Raising a lower bound a few operators at a time: 9 electrons in 6 orbitals of AsSe at 4.35 Å

AsSe, with its nuclei 4.35 Å apart along z. We keep 9 electrons in 6 localized ROHF/def2-SVP orbitals of the doublet, and freeze the other 58. Filled in the mean field: 1 = s(Se), 2 = pz(As), 3 = px(Se), 4 = py(Se). Half filled: 5 = px(As). Empty: 6 = pz(Se).

Let a_p and b_p remove an up and a down electron from orbital p, and E_pq = a_p†a_q + b_p†b_q. Then H = Σ h_pq E_pq + ½ Σ (pq|rs) (E_pq E_rs − δ_qr E_ps) is defined by these rounded integrals, with h_pq = h_qp and (pq|rs) = (qp|rs) = (rs|pq). Any others are set to zero. That can drop small repulsion integrals, apart from their mean field, which we add to h. With that and the rounding, this H is only a model of the active space. Energies are in millihartree.
h11 = −3222, h22 = −1793, h33 = −2648, h44 = −2648, h55 = −1732, h66 = −2658, h12 = −23, h16 = 56, h26 = 117, h35 = 11
(11|11) = 483, (11|22) = 132, (11|33) = 431, (11|44) = 431, (11|55) = 119, (11|66) = 427, (22|22) = 377, (22|33) = 128, (22|44) = 128, (22|55) = 341, (22|66) = 142, (33|33) = 426, (33|44) = 377, (33|55) = 117, (33|66) = 374, (44|44) = 426, (44|55) = 117, (44|66) = 374, (55|55) = 394, (55|66) = 128, (66|66) = 420
(13|13) = 95, (14|14) = 95, (16|16) = 92, (25|25) = 22, (26|26) = 9, (34|34) = 25, (36|36) = 24, (46|46) = 24
(11|12) = 2, (11|26) = −36, (11|35) = −4, (22|16) = −20, (22|26) = 32, (22|35) = 2, (33|12) = 2, (33|26) = −30, (33|35) = −4, (44|12) = 2, (44|26) = −30, (44|35) = −3, (55|16) = −16, (55|26) = 30, (55|35) = 2, (66|12) = 3, (66|26) = −34, (66|35) = −3
(12|16) = −10, (23|36) = −3, (24|46) = −3, (25|56) = 3

E₀ is the lowest energy of this finite-basis H for 9 electrons with total spin 1/2. ⟨H⟩ is linear in the moments γ_pq = ⟨E_pq⟩ and Γ(pq|rs) = ⟨E_pq E_rs⟩ − δ_qr γ_ps, the spin-free one- and two-electron reduced density matrices (RDMs). As H is real, we can take the state to be real, with γ_pq = γ_qp and Γ(pq|rs) = Γ(rs|pq) = Γ(qp|sr). Minimizing ⟨H⟩ over all values of the moments that meet a chosen set of necessary conditions is a semidefinite program, and gives a lower bound (the variational 2-RDM method, or bootstrap).

Our operators are the excitations E_pq, the triplet excitations M_pq = √6 b_p†a_q, the singlet pairs S_pq = b_q a_p + b_p a_q, the triplet pairs T_pq = √6 a_q a_p, the hole pairs S† and T†, and c_p = √2 a_p and c†. The square roots only clear fractions. Averaging a state over all directions of its spin leaves γ and Γ unchanged, so we always do so, for trial states too. Then γ and Γ determine the averages of our operators' products. Normal ordering gives
⟨S_pq†S_rs⟩ = Γ(pr|qs) + Γ(ps|qr)
⟨T_pq†T_rs⟩ = Γ(pr|qs) − Γ(ps|qr)
For holes, add 2δ_pq w_rs + 2δ_rs w_pq − δ_ps w_rq − δ_rq w_ps to each Γ(pq|rs), where w = δ − γ.

The N-representability conditions that we impose are:
- Sum rules, two for the number of electrons and one for the total spin: Σ γ_pp = 9, Σ_r Γ(pq|rr) = 8γ_pq and Σ Γ(pq|qp) = −24.
- Box bounds: 0 ≤ γ_pp ≤ 2, 0 ≤ Γ(pp|qq) ≤ 4, and any other γ is within ±1 and Γ within ±2.
- ⟨A†A⟩ ≥ 0 for each single operator A above.
- The square O†O has ⟨O†O⟩ ≥ 0 for every real combination O of the operators in a chosen basis, so that their moment matrix ⟨A†B⟩ is positive semidefinite. It has a block for each type of operator, and the constant 1 counts as type E. Complete blocks give the P (S, T), Q (S†, T†) and G (E, M) conditions.

This H is small enough to diagonalize, so we do that first. To make a trial state, we take the main kets of the exact lowest state, and optimize and round their amplitudes. This trial state, which we don't normalize, gives an upper bound. In its kets, pq creates the singlet pair a_p†b_q† + a_q†b_p†, pp creates a_p†b_p†, and a lone p creates a_p†.
ψ = 20|11 22 35 44 6⟩ + 10|11 22 36 44 5⟩ + |11 25 44 66 3⟩
Its energy is U ≈ −13264.262. The orbitals hold 2.00, 2.00, 1.00, 2.00, 1.00 and 1.00 electrons. By the gap we mean U minus the lower bound, and by a gain or loss a rise or fall of the lower bound. We also solve with complete blocks beforehand, and use that bound and E₀ to judge our progress and decide when to stop.

We start from 109 operators, and add 5 by a quick search that, after each solve, takes the candidate with the highest estimated gain per operator. That gives this basis:
Complete blocks: E, M, S, T
Block S†: S11†, S26†, S33†, S44†, S66†
The bound is then −13284.09.

At each step we look for single operators or small groups that would rule out the current minimizer, and shortlist them, mainly by cheap estimates that use ψ. We try each candidate by solving again, and keep the one that raises the bound most per operator. Those that we show or work through are picked afterwards: the winner, and a sample that favours large gains and violations. Choices are made before rounding, and ties or very near ties are broken arbitrarily. Gains, losses and computed bounds follow from the rounded gaps, so a very small gain or loss shows as zero. Moments, matrix entries, weights and other diagnostics are each rounded from unrounded values, so they can disagree in the last digits, or show as zero when small. Numbers are computed in floating point unless they are called proved. Proved bounds are rounded outwards, and the windows between them come from the printed numbers. By the minimizer we mean the optimal moments, taken near their analytic centre if they aren't unique.

The dual solution is a certificate: it writes ⟨H⟩ as the bound plus nonnegative terms, such as weighted squares. A term's slack is its value in ψ, so the slacks add up to the gap and show where the bound, or ψ, falls short. In a tight certificate, an operator's square can therefore have a large weight only if the operator nearly annihilates ψ. A certificate's split into squares isn't unique, so squares that we quote in different places can come from different splits. If a square averages to −v at the minimizer, forcing it up to zero should raise the bound by about kv²/2, where k is its stiffness. A new operator often gains more than that, since it allows other squares too. One extra solve gives the stiffness of every square: 1/k = gᵀ(∇²Φ)⁻¹g, where g is the gradient of that average with respect to the independent moments, and Φ = −μ Σ log det is the interior-point solver's barrier, summed over the blocks and scalar inequalities, at the central path's point with μ = gap/200.

Step 1. The gap is 19.83. We try 12 candidates, and show 7.
add | lowest eigenvector of the enlarged matrix | eigenvalue −v | eigenvector's square in ψ | k | kv²/2 | gain
S22† | 0.7 S22† + 0.7 S66† + 0.2 S33† + 0.03 S26† + … | −0.67 | 0 | 8.5 | 1.9 | 1.61
S22†, S55† | 0.6 S22† + 0.6 S55† + 0.4 S66† + 0.3 S33† + … | −1.3 | 0 | 3.7 | 3.1 | 10.24
S35† | 0.9 S33† − 0.5 S35† + 0.03 S26† + … | −0.30 | 0.40 | 5.9 | 0.27 | 0.36
T24†, T46† | 0.8 T24† − 0.6 T46† | −0.10 | 0 | 3.4 | 0.02 | 0.01
T25†, T36† | 0.9 T25† + 0.5 T36† | −0.22 | 0.47 | 3.9 | 0.09 | 0.09
T25†, T36†, T56† | 0.8 T25† + 0.4 T36† + 0.3 T56† | −0.28 | 0.44 | 5.0 | 0.20 | 0.25
T26†, T35† | 0.7 T26† + 0.7 T35† | −0.22 | 0.25 | 3.2 | 0.08 | 0.06
We keep S22† and S55†. Since S22† puts an electron into the nearly full pz(As), it nearly annihilates ψ, and its square averages to about 0 there. The new certificate has S22† in the square of S22† + 0.39 S55† + 0.24 S26† + 0.18 S66† + …, with weight 14, and its cross terms with S22† supply all of the coefficient 22 of Γ(25|25) in ⟨H⟩.

Step 2. The gap is 9.59. We try 12 candidates, and show 7.
Terms with most slack, taking at most one from each block: the square of M11 + 0.56 M26 + 0.25 M33 + 0.24 M44 + … with weight 7.1 has 3.5; the square of E55 + 0.97 E22 + 0.21 E26 − 2.85 + … with weight 216 has 2.0.
(a) The minimizer has γ55 = 1.35 (1.00 in ψ) and γ26 = −0.09 (0.05 in ψ; coefficient 234 in ⟨H⟩, counting every term with this moment). For A = T25† and B = T56†,
⟨A†A⟩ = 6 − 3γ22 − 3γ55 + Γ(22|55) − Γ(25|52) = 0.11
⟨A†B⟩ = 3γ26 + Γ(25|56) − Γ(26|55) = −0.48, ⟨B†B⟩ = 6 − 3γ55 − 3γ66 + Γ(55|66) − Γ(56|65) = 0.74
So O = A + 0.5B has ⟨O†O⟩ = −0.19, against 0.12 in ψ.
Adding T25† and T56† would give the enlarged matrix the lowest eigenvalue −0.15, whose eigenvector's square has stiffness 43, which suggests a gain of 0.48. They gain 0.44.
(b) The minimizer has γ55 = 1.35 (1.00 in ψ) and Γ(26|53) = 0.51 (0.00 in ψ; coefficient 0 in ⟨H⟩). For A = T25† and B = T36†,
⟨A†A⟩ = 6 − 3γ22 − 3γ55 + Γ(22|55) − Γ(25|52) = 0.11
⟨A†B⟩ = Γ(23|56) − Γ(26|53) = −0.86, ⟨B†B⟩ = 6 − 3γ33 − 3γ66 + Γ(33|66) − Γ(36|63) = 0.88
So O = A + 0.6B has ⟨O†O⟩ = −0.61, against 0.72 in ψ.
Adding T25† and T36† would give eigenvalue −0.44 and stiffness 4.3, so we expect 0.42. They gain 0.46.
(c) The minimizer has γ55 = 1.35 (1.00 in ψ) and Γ(56|65) = −0.66 (0.50 in ψ; coefficient 0 in ⟨H⟩). For A = S25† and B = S56†,
⟨A†A⟩ = 2 − γ22 − γ55 + Γ(22|55) + Γ(25|52) = 0
⟨A†B⟩ = −γ26 + Γ(25|56) + Γ(26|55) = −0.46, ⟨B†B⟩ = 2 − γ55 − γ66 + Γ(55|66) + Γ(56|65) = 0.58
So O = A + 0.6B has ⟨O†O⟩ = −0.34, against 0.43 in ψ.
Adding S25† and S56† would give eigenvalue −0.25 and stiffness 43, so we expect 1.3. They gain 1.81, though neither helps alone.
Gains from other candidates: S23† and S36† → 1.01; S25† and S36† → 0.12; S35† → 0.40; T25†, T36† and T56† → 1.26.
We keep S25† and S56†. The new certificate has S56† in the square of S25† + 0.15 S56†, with weight 22.

Step 3. The gap is 7.78. We try 12 candidates, and show 4.
Slack in each block or other part of the certificate, leaving out any that rounds to zero: E 3.3, M 4.3, S† 0.2.
The minimizer has γ55 = 1.43 (1.00 in ψ) and Γ(23|56) = −0.55 (0.00 in ψ; coefficient 0 in ⟨H⟩). For A = T25† and B = T36†,
⟨A†A⟩ = 6 − 3γ22 − 3γ55 + Γ(22|55) − Γ(25|52) = 0.08
⟨A†B⟩ = Γ(23|56) − Γ(26|53) = −1.05, ⟨B†B⟩ = 6 − 3γ33 − 3γ66 + Γ(33|66) − Γ(36|63) = 0.92
So O = A + 0.7B has ⟨O†O⟩ = −0.94, against 1.0 in ψ.
Adding T25† and T36† would give eigenvalue −0.64 and stiffness 3.6, so we expect 0.74. They gain 0.54.
Other candidates:
add | eigenvector | −v | in ψ | k | kv²/2 | gain
S35† | 0.8 S33† − 0.5 S35† − 0.3 S55† + … | −0.32 | 0.43 | 5.7 | 0.29 | 0.36
S36† | 0.8 S36† + 0.6 S25† + 0.3 S56† | −0.10 | 0.070 | 10 | 0.05 | 0.13
T12†, T26† | 0.7 T12† + 0.7 T26† | −0.018 | 0 | 100 | 0.02 | 0.04
We keep S35†, which puts a singlet pair into px(Se) and px(As). The new certificate has S35† in the square of S33† + 0.72 S11† − 0.4 S55† − 0.04 S35† + …, with weight 14, and its cross terms with S35† supply −2.1 of the coefficient −8 of Γ(33|35) in ⟨H⟩.

Step 4. The gap is 7.42. We try 12 candidates, and show 7.
(a) The minimizer has Γ(23|36) = 0.41 (0.00 in ψ; coefficient −6 in ⟨H⟩) and γ33 = 1.33 (1.00 in ψ). For A = S36† and B = S23†,
⟨A†A⟩ = 2 − γ33 − γ66 + Γ(33|66) + Γ(36|63) = 0
⟨A†B⟩ = −γ26 + Γ(23|36) + Γ(26|33) = 0.41, ⟨B†B⟩ = 2 − γ22 − γ33 + Γ(22|33) + Γ(23|32) = 0.43
So O = A − 0.6B has ⟨O†O⟩ = −0.34, against 0.001 in ψ.
Adding S23† and S36† would give eigenvalue −0.33 and stiffness 6.9, so we expect 0.38. They gain 0.84, and separately they gain 0.06 and 0.19.
(b) The minimizer has γ55 = 1.42 (1.00 in ψ) and Γ(26|53) = 0.58 (0.00 in ψ; coefficient 0 in ⟨H⟩). For A = T25† and B = T36†,
⟨A†A⟩ = 6 − 3γ22 − 3γ55 + Γ(22|55) − Γ(25|52) = 0.08
⟨A†B⟩ = Γ(23|56) − Γ(26|53) = −1.07, ⟨B†B⟩ = 6 − 3γ33 − 3γ66 + Γ(33|66) − Γ(36|63) = 0.93
So O = A + 0.7B has ⟨O†O⟩ = −1.0, against 1.0 in ψ.
Adding T25† and T36† would give eigenvalue −0.65 and stiffness 3.2, so we expect 0.68. They gain 0.52.
Gains from other candidates: S23† → 0.06; S24† and S46† → 0.61; S36† → 0.19; T12† and T26† → 0.03; T23† and T25† → 0.00.
We keep S23† and S36†. Since S23† puts an electron into the nearly full pz(As), it nearly annihilates ψ, and its square averages to only 0.0017 there. The new certificate has S23† in the square of S36† − 0.15 S25† − 0.09 S23† + …, with weight 23, and its cross terms with S23† supply −4.1 of the coefficient −6 of Γ(23|36) in ⟨H⟩.

Step 5. The gap is 6.58. We try 12 candidates, and show 5.
(a) The minimizer has Γ(22|44) = 2.01 (3.99 in ψ) and Γ(24|46) = 0.44 (−0.05 in ψ; coefficient −6 in ⟨H⟩). For A = S46† and B = S24†,
⟨A†A⟩ = 2 − γ44 − γ66 + Γ(44|66) + Γ(46|64) = 0
⟨A†B⟩ = −γ26 + Γ(24|46) + Γ(26|44) = 0.67, ⟨B†B⟩ = 2 − γ22 − γ44 + Γ(22|44) + Γ(24|42) = 0.57
So O = A − 0.7B has ⟨O†O⟩ = −0.66, against 0 in ψ.
Adding S24† and S46† would give eigenvalue −0.44 and stiffness 39, so we expect 3.8. They gain 2.54, though neither helps alone.
(b) The minimizer has γ55 = 1.43 (1.00 in ψ) and γ33 = 1.58 (1.00 in ψ). For A = T25† and B = T36†,
⟨A†A⟩ = 6 − 3γ22 − 3γ55 + Γ(22|55) − Γ(25|52) = 0.08
⟨A†B⟩ = Γ(23|56) − Γ(26|53) = −0.88, ⟨B†B⟩ = 6 − 3γ33 − 3γ66 + Γ(33|66) − Γ(36|63) = 0.42
So O = A + 0.8B has ⟨O†O⟩ = −1.1, against 1.3 in ψ.
Adding T25† and T36† would give eigenvalue −0.64 and stiffness 4.2, so we expect 0.86. They gain 0.63.
Gains from other candidates: T12† and T26† → 0.04; T23† and T25† → 0.07; T25†, T36† and T56† → 0.72.
We keep S24† and S46†.

Step 6. The gap is 4.04. We try 12 candidates, and show 5.
Terms with most slack: the square of E22 + 0.98 E55 + 0.2 E26 − 2.87 + … with weight 208 has 2.9.
(a) The minimizer has Γ(34|45) = −0.21 (0.00 in ψ; coefficient 0 in ⟨H⟩) and γ55 = 1.45 (1.00 in ψ). For A = S34† and B = S45†,
⟨A†A⟩ = 2 − γ33 − γ44 + Γ(33|44) + Γ(34|43) = 0
⟨A†B⟩ = −γ35 + Γ(34|45) + Γ(35|44) = −0.14, ⟨B†B⟩ = 2 − γ44 − γ55 + Γ(44|55) + Γ(45|54) = 0.02
So O = A + 0.9B has ⟨O†O⟩ = −0.24, against 0 in ψ.
Adding S34† and S45† would give eigenvalue −0.13 and stiffness 3.1, so we expect 0.03. They gain 0.04, though neither helps alone.
(b) The minimizer has γ55 = 1.45 (1.00 in ψ) and Γ(23|56) = −0.64 (0.00 in ψ; coefficient 0 in ⟨H⟩). For A = T25† and B = T36†,
⟨A†A⟩ = 6 − 3γ22 − 3γ55 + Γ(22|55) − Γ(25|52) = 0.10
⟨A†B⟩ = Γ(23|56) − Γ(26|53) = −1.27, ⟨B†B⟩ = 6 − 3γ33 − 3γ66 + Γ(33|66) − Γ(36|63) = 1.52
So O = A + 0.6B has ⟨O†O⟩ = −0.88, against 0.72 in ψ.
Adding T25† and T36† would give eigenvalue −0.65 and stiffness 5.7, so we expect 1.2. They gain 0.82.
(c) The minimizer has γ55 = 1.45 (1.00 in ψ) and Γ(23|56) = −0.64 (0.00 in ψ; coefficient 0 in ⟨H⟩). For A = T25†, B = T36† and C = T23†,
⟨A†A⟩ = 6 − 3γ22 − 3γ55 + Γ(22|55) − Γ(25|52) = 0.10
⟨A†B⟩ = Γ(23|56) − Γ(26|53) = −1.27, ⟨B†B⟩ = 6 − 3γ33 − 3γ66 + Γ(33|66) − Γ(36|63) = 1.52
⟨A†C⟩ = −3γ35 + Γ(22|35) − Γ(23|52) = −0.32, ⟨B†C⟩ = 3γ26 + Γ(23|36) − Γ(26|33) = −0.18, ⟨C†C⟩ = 6 − 3γ22 − 3γ33 + Γ(22|33) − Γ(23|32) = 0.21
So O = A + 0.6B + 0.4C has ⟨O†O⟩ = −1.2, against 0.77 in ψ.
Adding T23†, T25† and T36† would give eigenvalue −0.78 and stiffness 5.7, so we expect 1.7. They gain 1.02.
Gains from other candidates: T23† and T25† → 0.18; T34† and T45† → 0.02.
We keep T25† and T36†.

With 11 operators added, the bound is −13267.48 and the gap is 3.22. We stop here, because little is left to gain in this way.

To judge what completing one block would gain, we can add up kv²/2 over the negative eigenvectors that it would have at the last minimizer:
block | lowest eigenvalue | Σ kv²/2 | gain
S† | −0.030 | <0.01 | 0.05
T† | −0.28 | 0.05 | 0.29
Completing every block, which gives all of P, Q and G, would leave a gap of 2.883. Adding the T1 and T2 conditions as well, ⟨O†O + OO†⟩ ≥ 0 for every cubic O, would leave 1.916.

To see which of the first 5 choices still matter, we take each out of the final basis in turn:
operators | gain when added | loss if removed now
S22†, S55† | 10.24 | 11.76
S25†, S56† | 1.81 | 1.96
S35† | 0.36 | 0.47
S23†, S36† | 0.84 | 3.24
S24†, S46† | 2.54 | 2.73

The sum-of-squares certificate for the conditions that we chose, rounded to rational numbers and verified in exact arithmetic, proves E₀ ≥ −13267.49. These are some of its main squares:
weight | operator | slack
25 | S25† + 0.11 S56† − 0.03 S36† + … | 0.07
23 | M11 − 0.06 M26 + 0.05 M22 + 0.03 M55 + … | 0.04
18 | M16 + 0.29 M12 + 0.04 M26 + … | 0.02
8.6 | M15 + 0.04 M13 + … | 0.001
7.7 | M12 + 0.07 M22 + 0.05 M44 − 0.03 M26 + … | 0.02
0.076 | M26 − 0.8 M22 − 0.52 M55 − 0.47 M66 + … | 0.04

With the trial state, we have proved −13267.49 ≤ E₀ ≤ −13264.26, a window of 3.23. Our earlier diagonalization gave E₀ ≈ −13264.58, so the lower bound is off by 2.91 and the upper by 0.32.